Two-electron density-matrix bounds for quartet FeP, (11e, 9o)

The bond length is set to 2.02 Å. H is the Coulomb Hamiltonian of 11 electrons in the 9 natural orbitals of a ⁴B₂ CASSCF/cc-pVDZ solution, with 15 inner orbitals (9 a₁, 3 b₁, 3 b₂) kept full. This finite model is defined by its integrals in double precision, and its lower bounds say nothing about the continuum.

Orbitals (C2v labels; main atomic weights):
1 (a₁): σ; P 3p 49%, Fe 4s 42%
2 (b₁): π; P 3p 69%, Fe 3d 28%
3 (a₁): σ; Fe 3d 80%, P 3p 17%
4 (b₂): π; Fe 3d 64%, P 3p 35%
5 (b₁): π*; Fe 3d 72%, P 3p 26%
6 (a₂), 7 (a₁): Fe 3dδ
8 (b₂): π*; P 3p 60%, Fe 3d 36%
9 (a₁): σ*; Fe 4s 52%, P 3p 31%

The determinant Φ with occupations |222211100⟩ and unpaired spins up lies at −1602.9250 hartree. E is H's lowest quartet eigenvalue, in millihartree (mEh) from there, and −E will be called the correlation energy. How closely does each positivity condition bound E, and what does it forbid?

Energy bounds are rounded outwards (lower ones down, upper ones up). The gaps and percentages that follow come from the printed numbers, and are rounded down where marked ≥.

⟨H⟩ is linear in the one- and two-electron density matrices (the moments), so its minimum under conditions that every state obeys is a lower bound, here certified in interval arithmetic. The minimizing moments are called the optimum. With annihilators a, occupations n = a†a and their total N, ⟨B†B⟩ ≥ 0 for any linear combination B of monomials aa (D), a†a† (Q) or a†a (G). For aaa (T1) or a†aa (T2), the three-electron terms cancel in ⟨B†B + BB†⟩ ≥ 0. With S_z = S = 3/2, the sum rules are ⟨X(N↑ − 7)⟩ = ⟨X(N↓ − 4)⟩ = ⟨XS₊⟩ = 0 for X = 1 or a†a. They fix 21 ↑↑, 28 ↑↓ and 6 ↓↓ electron pairs, and 1, 10 and 10 hole pairs. The 1,279 distinct moments fill blocks of these sizes.
operators | A₁ | A₂ | B₁ | B₂
D, Q, ΔS_z = 0 | 25 | 16 | 20 | 20
D, Q, ΔS_z = ±1 | 8 | 8 | 10 | 10
G, ΔS_z = 0 | 50 | 32 | 40 | 40
G, ΔS_z = ±1 | 25 | 16 | 20 | 20
T1, ΔS_z = ±1/2 | 80 | 80 | 82 | 82
T1, ΔS_z = ±3/2 | 16 | 24 | 22 | 22
T2, ΔS_z = ±1/2 | 276 | 249 | 264 | 264
T2, ΔS_z = ±3/2 | 80 | 80 | 82 | 82

H couples Φ by V = 47 mEh to a function with occupations |222111110⟩ that lies Δ = 22 above it, so those two alone reach about Δ/2 − √(V² + Δ²/4) = −37. Full CI (950 ⁴B₂ functions) gives a state Ψ with the leading weights |222211100⟩ 0.623, |222111110⟩ 0.135, |222011120⟩ 0.083, |221111111⟩ 0.024, |212121110⟩ 0.021, |211221101⟩ 0.020 and occupations 1.951, 1.918, 1.878, 1.581, 1.073, 1.008, 1.003, 0.428, 0.160. Another quartet lies only about 13 mEh higher, so an optimum may resemble a mixture of states more than Ψ. Ψ proves E ≤ −217.33 and is numerically exact, so a lower bound's gap to that is its own slack. Among cheaper upper bounds, CISD (131 functions) gives −182, CISDT (467 functions) gives −199.5 and CISDTQ (818 functions) gives −215.38, with excitations counted by orbital occupations.

In the ladder, Pauli caps each spin orbital at one electron. An eigenvalue is the least value of a condition's mean square over B with coefficients of norm 1, and the last column has those below −10⁻⁵ of the next two conditions, at each optimum.
conditions | E ≥ | gap | gap over −E | seconds | eigenvalues
D | −8257 | 8039.67 | 3699% | 1.3 | Q −2.6, G −17
D+Pauli | −7807 | 7589.67 | 3492% | 1.4 | Q −1.0, G −7.6
DQ | −1865 | 1647.67 | 758% | 1.4 | G −1.7, T1 −0.49
DG | −295.9 | 78.57 | 36% | 1.8 | Q −0.17, T1 −0.15
DQG | −252.5 | 35.17 | 16% | 1.7 | T1 −0.053, T2 −0.063
DQG+T1 | −240.9 | 23.57 | 11% | 3.2 | T2 −0.031
DQG+T2 | −224.69 | 7.36 | 3.4% | 28 | T1 −0.014
DQG+T1+T2 | −223.66 | 6.33 | 2.9% | 30 | –

D alone lets orbital 2 [π] hold 2.87 electrons, and Pauli closes 5.6% of the D gap.

The D+Pauli optimum violates Q, for example on orbitals 6, 7 [Fe 3dδ]. For B = a†₆↑a†₇↑, B†B = (1−n₆↑)(1−n₇↑) = 1 − n₆↑ − n₇↑ + n₆↑n₇↑ has the mean 0.001 in Ψ, but −0.968 in that optimum. In all, Q closes 78% of the D+Pauli gap. Imposing this inequality alone gives E ≥ −7774, or 0.6% of the gain from Q. All of Q on these 2 orbitals gives E ≥ −7774, or 0.6% of that gain.

The DQ optimum violates G, for example on orbitals 6 [Fe 3dδ] and 9 [σ*]. For B = a†₉↑a₆↓, B†B = n₆↓(1−n₉↑) = n₆↓ − n₆↓n₉↑ has the mean 0.033 in Ψ, but −0.281 in that optimum. In all, G closes 98% of the DQ gap. Imposing this inequality alone gains next to nothing. All of G on these 2 orbitals gains next to nothing.

The DG optimum violates Q, for example on orbitals 2 [π] and 5 [π*]. Take B₁ = a†₅↑a†₅↓ and B₂ = a†₂↑a†₂↓.
rounded mean of | Ψ | DG
B₁†B₁ = (1−n₅↑)(1−n₅↓) = 1 − n₅↑ − n₅↓ + n₅↑n₅↓ | 0.003 | 0.219
B₂†B₂ = (1−n₂↑)(1−n₂↓) = 1 − n₂↑ − n₂↓ + n₂↑n₂↓ | 0.002 | 0.000
B₁†B₂ = a₅↓a₅↑a†₂↑a†₂↓ = a†₂↑a†₂↓a₅↓a₅↑ | −0.001 | −0.132
In the last column B₂ has a mean square of about zero, which by Cauchy–Schwarz leaves no room for such a cross term. For B = B₁ + 2B₂, ⟨B†B⟩ = 0.219 + 4×0.000 − 4×0.132 = −0.309, against 0.007 in Ψ. In all, Q closes 55% of the DG gap. Imposing this 2×2 block alone gives E ≥ −292.8, or 7.1% of the gain from Q. All of Q on these 2 orbitals gives E ≥ −291.1, or 11% of that gain.

The DQG optimum violates T1, for example on orbitals 4 [π] and 8 [π*]. For B = a₈↓a₈↑a₄↓ (braces are anticommutators), {B†, B} = n₄↓n₈↑n₈↓ + (1−n₄↓)(1−n₈↑)(1−n₈↓) = 1 − n₄↓ − n₈↑ − n₈↓ + n₄↓n₈↑ + n₄↓n₈↓ + n₈↑n₈↓ has the mean 0.003 in Ψ, but −0.037 in that optimum. In all, T1 closes 33% of the DQG gap. Imposing this inequality alone gives E ≥ −252.2, or 2.6% of the gain from T1. All of T1 on these 2 orbitals gives E ≥ −252.1, or 3.4% of that gain.

The DQG optimum violates T2, for example on orbitals 2 [π], 3 [σ], 5 [π*] and 9 [σ*]. Take B₁ = a†₃↑a₂↓a₂↑ and B₂ = a†₉↓a₅↓a₂↓.
rounded mean of | Ψ | DQG
{B₁†, B₁} = n₂↑n₂↓(1−n₃↑) + (1−n₂↑)(1−n₂↓)n₃↑ = n₃↑ + n₂↑n₂↓ − n₂↑n₃↑ − n₂↓n₃↑ | 0.025 | 0.046
{B₂†, B₂} = n₂↓n₅↓(1−n₉↓) + (1−n₂↓)(1−n₅↓)n₉↓ | 0.014 | −0.002
{B₁†, B₂} = −[n₂↓ + (1−n₂↓)]a†₂↑a†₉↓a₅↓a₃↑ = −a†₂↑a†₉↓a₅↓a₃↑ | −0.004 | −0.019
The last column's −0.002 for B₂ is already impossible, and the cross term makes it worse. For B = B₁ + 2B₂, ⟨B†B + BB†⟩ = 0.046 − 4×0.002 − 4×0.019 = −0.038, against 0.065 in Ψ. In all, T2 closes 79% of the DQG gap. Imposing this 2×2 block alone gains next to nothing. All of T2 on these 4 orbitals gives E ≥ −252.2, or 1.1% of the gain from T2.

The DQG+T1 optimum violates T2, for example on orbitals 3 [σ], 6, 7 [Fe 3dδ] and 9 [σ*]. Take B₁ = a†₇↑a₉↓a₇↓, B₂ = a†₆↑a₉↓a₆↓ and B₃ = a†₉↑a₉↓a₃↓.
rounded mean of | Ψ | DQG+T1
{B₁†, B₁} = (1−n₇↑)n₇↓n₉↓ + n₇↑(1−n₇↓)(1−n₉↓) = n₇↑ − n₇↑n₇↓ − n₇↑n₉↓ + n₇↓n₉↓ | 0.883 | 0.819
{B₂†, B₂} = (1−n₆↑)n₆↓n₉↓ + n₆↑(1−n₆↓)(1−n₉↓) | 0.880 | 0.816
{B₃†, B₃} = n₃↓(1−n₉↑)n₉↓ + (1−n₃↓)n₉↑(1−n₉↓) | 0.015 | 0.010
{B₁†, B₂} = [n₉↓ + (1−n₉↓)]a†₆↑a†₇↓a₇↑a₆↓ = a†₆↑a†₇↓a₇↑a₆↓ | 0.033 | 0.027
{B₁†, B₃} = −[n₉↓ + (1−n₉↓)]a†₇↓a†₉↑a₇↑a₃↓ = −a†₇↓a†₉↑a₇↑a₃↓ | −0.059 | −0.083
{B₂†, B₃} = −[n₉↓ + (1−n₉↓)]a†₆↓a†₉↑a₆↑a₃↓ = −a†₆↓a†₉↑a₆↑a₃↓ | −0.059 | −0.083
For B = B₁ + B₂ + 8B₃, the last column gives ⟨B†B + BB†⟩ = 0.819 + 0.816 + 64×0.010 + 2×0.027 − 16×0.083 − 16×0.083 = −0.327, against 0.901 in Ψ. In all, T2 closes 73% of the DQG+T1 gap. Imposing this 3×3 block alone gains next to nothing. All of T2 on these 4 orbitals gives E ≥ −240.7, or 1.2% of the gain from T2.

The optima's moments, here and above, are uncertified. In this selection, n with no arrow counts both spins, and S is an orbital's spin.
rounded mean of | Ψ | DQG+T1+T2 | DQG+T1 | DQG | DQ
n₁ | 1.951 | 1.912 | 1.877 | 1.848 | 1.395
n₂ | 1.918 | 1.811 | 1.771 | 1.718 | 1.283
n₃ | 1.878 | 1.817 | 1.797 | 1.749 | 1.296
n₄ | 1.581 | 1.610 | 1.639 | 1.629 | 1.260
n₅ | 1.073 | 1.026 | 1.007 | 1.001 | 1.258
n₆ | 1.008 | 1.038 | 1.050 | 1.090 | 1.185
n₇ | 1.003 | 1.034 | 1.047 | 1.090 | 1.223
n₈ | 0.428 | 0.562 | 0.602 | 0.644 | 1.024
n₉ | 0.160 | 0.190 | 0.210 | 0.231 | 1.076
a†₈↑a†₈↓a₄↓a₄↑ | −0.257 | −0.224 | −0.219 | −0.213 | −0.245
a†₉↑a†₉↓a₁↓a₁↑ | −0.123 | −0.120 | −0.151 | −0.167 | −0.071
a†₉↑a†₉↓a₃↓a₃↑ | −0.082 | −0.093 | −0.128 | −0.139 | −0.083
S₆·S₇ | 0.247 | 0.231 | 0.224 | 0.194 | 0.065
S₅·S₆ | 0.225 | 0.190 | 0.177 | 0.165 | 0.047

So −223.66 ≤ E ≤ −217.33. CISD provably holds at least 182/252.5 ≥ 72.0% of the correlation energy by DQG, and 182/223.66 ≥ 81.3% by DQG+T1+T2.